Lower bounds from smaller clusters, for charges (+3, +1, −1, −1, −2) of masses (1, 1, 1, 1, 1)

Five point charges move in continuous three-dimensional space, with H = Σ pᵢ²/2mᵢ + Σᵢ<ⱼ qᵢqⱼ/rᵢⱼ and ħ = 1. Particles 1 to 5 have charges +3, +1, −1, −1, −2 and masses 1, 1, 1, 1, 1. E is the bottom of the spectrum, at zero total momentum, with identical particles symmetric in space. Labels such as 13 name groups of particles. Bound E by splitting H.

Bounds are rounded outwards (lower ones down, upper ones up). Gaps, and percentages of them, come from the printed numbers.

If H is split into pieces, E is at least the sum of their ground energies. An attraction −g/r with kinetic energy νk²/2, where the momentum k is conjugate to the separation, has the ground energy −g²/(2ν). An isolated pair has ν = 1/mᵢ + 1/mⱼ:
attracting pairs | g | ν | energy alone
13, 14 | 3 | 2 | −2.25
15 | 6 | 2 | −9
23, 24 | 1 | 2 | −0.25
25 | 2 | 2 | −1

Drop the repulsions (12, 34, 35, 45) and divide each particle's kinetic energy equally among its attractions. Rounded down, the pairs get ν₁₃ = ν₁₄ = ν₁₅ = ν₂₃ = ν₂₄ = ν₂₅ = 5/6, so E ≥ −½[2 × 9/(5/6) + 36/(5/6) + 2 × 1/(5/6) + 4/(5/6)] = −36.000. Better, particle 1 gives 0.06 to 13, 0.06 to 14 and 0.88 to 15; 2 gives 0.19 to 23, 0.19 to 24 and 0.62 to 25; 3 gives 0.87 to 13 and 0.13 to 23; 4 gives 0.87 to 14 and 0.13 to 24; 5 gives all to 15. Then ν₁₃ = ν₁₄ = 0.93; ν₁₅ = 1.88; ν₂₃ = ν₂₄ = 0.32; ν₂₅ = 0.62, and E ≥ −½[2 × 9/0.93 + 36/1.88 + 2 × 1/0.32 + 4/0.62] ≥ −25.603.

At zero total momentum p₁ can be eliminated, and any combination Σcₙpₙ with cⱼ − cᵢ = 1 (and c₁ = 0) is conjugate to the separation of i and j. A semidefinite program picks
k₁₃ = 0.335p₂ + p₃ + 0.242p₄ + 0.159p₅, ν₁₃ = 1.484
k₁₄ = 0.335p₂ + 0.242p₃ + p₄ + 0.159p₅, ν₁₄ = 1.484
k₁₅ = 0.511p₂ + 0.391p₃ + 0.391p₄ + p₅, ν₁₅ = 1.893
k₂₃ = −0.573p₂ + 0.427p₃ − 0.06p₄ − 0.032p₅, ν₂₃ = 0.617
k₂₄ = −0.573p₂ − 0.06p₃ + 0.427p₄ − 0.032p₅, ν₂₄ = 0.617
k₂₅ = −0.837p₂ − 0.145p₃ − 0.145p₄ + 0.163p₅, ν₂₅ = 1.091
To three decimals, Σνk² is 1.997p₂² + 1.998p₃² + 1.998p₄² + 1.998p₅² + 1.997p₂·p₃ + 1.997p₂·p₄ + 1.998p₂·p₅ + 1.998p₃·p₄ + 2p₃·p₅ + 2p₄·p₅, and twice the kinetic energy is 2p₂² + 2p₃² + 2p₄² + 2p₅² + 2p₂·p₃ + 2p₂·p₄ + 2p₂·p₅ + 2p₃·p₄ + 2p₃·p₅ + 2p₄·p₅. Unrounded, the latter minus the former is positive semidefinite. So E ≥ −½[2 × 9/1.484 + 36/1.893 + 2 × 1/0.617 + 4/1.091] ≥ −19.028.

A triple can also keep part of a repulsion. Each takes a positive part of the kinetic form, which fixes its three ν (rounded here, with their shares of the isolated values; the rest of each is spent in triples that lack that pair). Its energy is at least inf (hφ)/φ for its Hamiltonian h and any φ > 0 (Barta). Here log φ is a polynomial of 255 terms in compactified distances, and Bernstein expansions verify the infimum. With optimized shares:
134: potential −0.51/r₁₃ − 0.51/r₁₄ + 0.6/r₃₄, with ν₁₃ = 0.4553 (23%), ν₁₄ = 0.4553 (23%), ν₃₄ = 0.0250 (1.3%). Its pair 13 alone would have −0.2856, and the triple is above −0.2885.
135 (and likewise 145): potential −2.1/r₁₃ − 2.13/r₁₅ + 2/r₃₅, with ν₁₃ = 0.9443 (47%), ν₁₅ = 0.7079 (35%), ν₃₅ = 0.4446 (22%). Its pair 15 alone would have −3.204, and the triple is above −3.2602.
234: potential −0.42/r₂₃ − 0.42/r₂₄ + 0.4/r₃₄, with ν₂₃ = 0.6395 (32%), ν₂₄ = 0.6395 (32%), ν₃₄ = 0.0238 (1.2%). Its pair 23 alone would have −0.1379, and the triple is above −0.1652.
123 (and likewise 124): potential −0.39/r₁₃ − 0.58/r₂₃ + 0.495/r₁₂, with ν₁₃ = 0.4421 (22%), ν₂₃ = 0.7831 (39%), ν₁₂ = 0.0808 (4.0%). Its pair 23 alone would have −0.2148, and the triple is above −0.2162.
125: potential −1.74/r₁₅ − 2/r₂₅ + 2.01/r₁₂, with ν₁₅ = 0.5830 (29%), ν₂₅ = 0.9504 (48%), ν₁₂ = 0.2439 (12%). Its pair 15 alone would have −2.597, and the triple is above −2.6075.
No attraction goes to 235 or 245. So E ≥ −0.2885 − 2 × 3.2602 − 0.1652 − 2 × 0.2162 − 2.6075 ≥ −10.014.

From above, 300 correlated Gaussians give E ≤ −9.670, in ball arithmetic. Relative to that energy:
pieces | E ≥ | gap | seconds
pairs, equal shares | −36.000 | 272% | –
pairs, tuned shares | −25.603 | 165% | –
pairs, mixed momenta | −19.028 | 97% | 0.03
triples | −10.014 | 3.6% | 84
Thus −10.014 ≤ E ≤ −9.670, from the row for triples. Triples close 96% of the gap that pairs leave.

The rest is uncertified. The triples' own trial energies add up to −9.973, so up to about 12% of their gap comes from bounding them, and the rest from the splitting. With the repulsions dropped, the best triples would give about −18.7. In the Gaussian state the repulsion is 0.906 (12), 0.309 (34) and 2.17 (35, 45), or 36% of the pairs' gap of 9.358. Each triple's mean in that state exceeds its bound. The last column is the loss, relative to |E|, of the best splitting without that triple and its copies.
triple | mean | excess, over all copies | loss without it
134 | −0.2387 | 0.0498 | 1.7%
135 (×2) | −3.1963 | 0.1278 | 39%
234 | −0.1245 | 0.0407 | 1.1%
123 (×2) | −0.1796 | 0.0732 | 3.7%
125 | −2.5556 | 0.0519 | 14%

The relaxations' optimal ⟨1/r⟩, beside the Gaussian state's:
pairs | coupling | pairs' optimum | triples' optimum | Gaussians
12 | +3 | dropped | 0.33 | 0.302
13, 14 | −3 | 2.02 | 0.73 | 0.583
15 | −6 | 3.17 | 2.9 | 2.97
23, 24 | −1 | 1.62 | 0.53 | 0.405
25 | −2 | 1.83 | 0.41 | 0.305
34 | +1 | dropped | 0.30 | 0.309
35, 45 | +2 | dropped | 0.60 | 0.542